Critical couplings of the tail 1/r⁴ − 1/r¹² outside a hard core, from Birman–Schwinger traces

In the continuum in three dimensions, H = −∇² − g v(r) (ħ = 1, mass ½), with v(r) = 1/r⁴ − 1/r¹² outside a hard core at r = 1, where the wavefunction vanishes. Bound states with ℓ = 0 appear at couplings g₁ < g₂ < …. Bound the first two from the sums Tₙ = Σⱼ gⱼ⁻ⁿ, then repeat for ℓ = 1 and for ℓ = 2.

Bounds are rounded outwards (lower ones down, upper ones up). Percentages come from the printed numbers.

At zero energy the decaying radial function is f/r, with f″ = −g v f and f(∞) = 1. It fits the core when the Jost function D(g) = f(1) vanishes. In f = Σ(−g)ⁿfₙ, with f₀ = 1, the step from v fₙ to fₙ₊₁ turns r^(−p) into r^(2−p)/((p − 2)(p − 1)). With D = Σ(−g)ⁿdₙ:

v f₀ = 1/r⁴ − 1/r¹²
f₁ = 1/(6r²) − 1/(110r¹⁰)
d₁ = 1/6 − 1/110 = 26/165 ≈ 0.1575758
v f₁ = 1/(6r⁶) − 29/(165r¹⁴) + 1/(110r²²)
f₂ = 1/(120r⁴) − 29/(25740r¹²) + 1/(46200r²⁰)
d₂ = 1/120 − 29/25740 + 1/46200 = 148/20475 ≈ 0.007228327
d₃ = 589024/3785227875, d₄ ≈ 1.937362×10⁻⁶, d₅ ≈ 1.569772×10⁻⁸, d₆ ≈ 8.932305×10⁻¹¹

Decimals are shown rounded, and later steps use unrounded values. D is the determinant Π(1 − g/gⱼ) of a positive kernel, so T₁ = d₁, T₂ = d₁T₁ − 2d₂, and so on by Newton's identities:

T₂ = 676/27225 − 296/20475 = 1028/99099 ≈ 0.01037346
T₃ = 2056/1257795 − 296/259875 + 589024/1261742625 ≈ 0.0009624312
T₄ ≈ 0.00015165582 − 0.00007498280 + 0.00002452056 − 7.74945×10⁻⁶ ≈ 0.00009344413
T₅ ≈ 9.155198×10⁻⁶, T₆ ≈ 8.987980×10⁻⁷

Positivity means Tₙ^(−1/n) < g₁ < Tₙ₋₁/Tₙ. By Bonferroni's inequalities, the first zero of D cut off at order n is a lower bound for odd n and an upper one for even n. A validated node count gives 10.1797465 < g₁ < 10.1797466, and brackets give each printed bound's relative error, from the middle of that interval.

n | Tₙ^(−1/n) | Tₙ₋₁/Tₙ | zero at order n
1 | 6.3 (38%) | none | 6.3 (38%)
2 | 9.81 (3.6%) | 15.2 (49%) | none
3 | 10.128 (0.51%) | 10.78 (5.9%) | 9.85 (3.2%)
4 | 10.1709 (0.087%) | 10.30 (1.2%) | 10.212 (0.32%)
5 | 10.1780 (0.017%) | 10.207 (0.27%) | 10.1778 (0.019%)
6 | 10.17941 (0.0033%) | 10.1861 (0.062%) | 10.179827 (0.00079%)

Four traces also define a 2×2 Ritz problem, (T₁ − gT₂)(T₃ − gT₄) = (T₂ − gT₃)², or g² − 110.0827g + 1022.788 = 0. Its roots G₁ ≈ 10.24445 and G₂ ≈ 99.838 give g₁ ≤ 10.245, 1.8 times closer than T₃/T₄, and g₂ ≤ 99.9. Taking G₂⁻⁴ ≈ 1.01×10⁻⁸ out of T₄ raises that trace's bound from 10.17096 to g₁ ≥ 10.17123, which removes 3.1% of its error. Taking G₁⁻² ≈ 0.0095285 out of T₂ gives g₂ ≥ 34.4, which is 19% below the node count's g₂ ≈ 42.387.

For ℓ = 1, the divisor is (p − 2)(p + 1):
v f₀ = 1/r⁴ − 1/r¹²
f₁ = 1/(10r²) − 1/(130r¹⁰)
d₁ = 1/10 − 1/130 = 6/65 ≈ 0.09230769
v f₁ = 1/(10r⁶) − 7/(65r¹⁴) + 1/(130r²²)
f₂ = 1/(280r⁴) − 7/(11700r¹²) + 1/(59800r²⁰)
d₂ = 1/280 − 7/11700 + 1/59800 = 1408/470925 ≈ 0.002989860
d₃ ≈ 0.00004971905, d₄ ≈ 5.041332×10⁻⁷
T₂ = 36/4225 − 2816/470925 = 15556/6122025 ≈ 0.002540989
T₃ = 31112/132643875 − 2816/10203375 + 2298664/15411020625 ≈ 0.0001077229
T₄ ≈ 9.943652×10⁻⁶ − 7.597203×10⁻⁶ + 4.589451×10⁻⁶ − 2.016533×10⁻⁶ ≈ 4.919367×10⁻⁶
Then g² − 201.3456g + 3892.481 = 0, so 21.234 ≤ g₁ ≤ 21.67 and, from T₂, 49.3 ≤ g₂ ≤ 180.

For ℓ = 2, the divisor is (p − 2)(p + 3):
v f₀ = 1/r⁴ − 1/r¹²
f₁ = 1/(14r²) − 1/(150r¹⁰)
d₁ = 1/14 − 1/150 = 34/525 ≈ 0.06476190
v f₁ = 1/(14r⁶) − 41/(525r¹⁴) + 1/(150r²²)
f₂ = 1/(504r⁴) − 41/(107100r¹²) + 1/(75000r²⁰)
d₂ = 1/504 − 41/107100 + 1/75000 = 772/478125 ≈ 0.001614641
d₃ ≈ 0.00002181846, d₄ ≈ 1.862841×10⁻⁷
T₂ = 1156/275625 − 1544/478125 = 22604/23428125 ≈ 0.0009648233
T₃ = 45208/723515625 − 1544/14765625 + 72112688/1101707578125 ≈ 0.00002337198
T₄ ≈ 1.513614×10⁻⁶ − 1.557843×10⁻⁶ + 1.413005×10⁻⁶ − 7.451365×10⁻⁷ ≈ 6.236395×10⁻⁷
Then g² − 321.6848g + 10508.61 = 0, so 35.58 ≤ g₁ ≤ 37.0 and, from T₃, 66.0 ≤ g₂ ≤ 285.

In these two cases node counts give g₁ ≈ 21.299 and 35.816, and g₂ ≈ 64.976 and 91.147, so g₂/g₁ goes from 4.16 to 3.05 and 2.54. Bargmann's 1/T₁ now falls short of g₁ by 49% and 57%, and T₂^(−1/2) by 6.9% and 10%. These intervals don't order the second ℓ = 0 level and the first ℓ = 2 level, which the node count puts at g ≈ 42.387 and 35.816.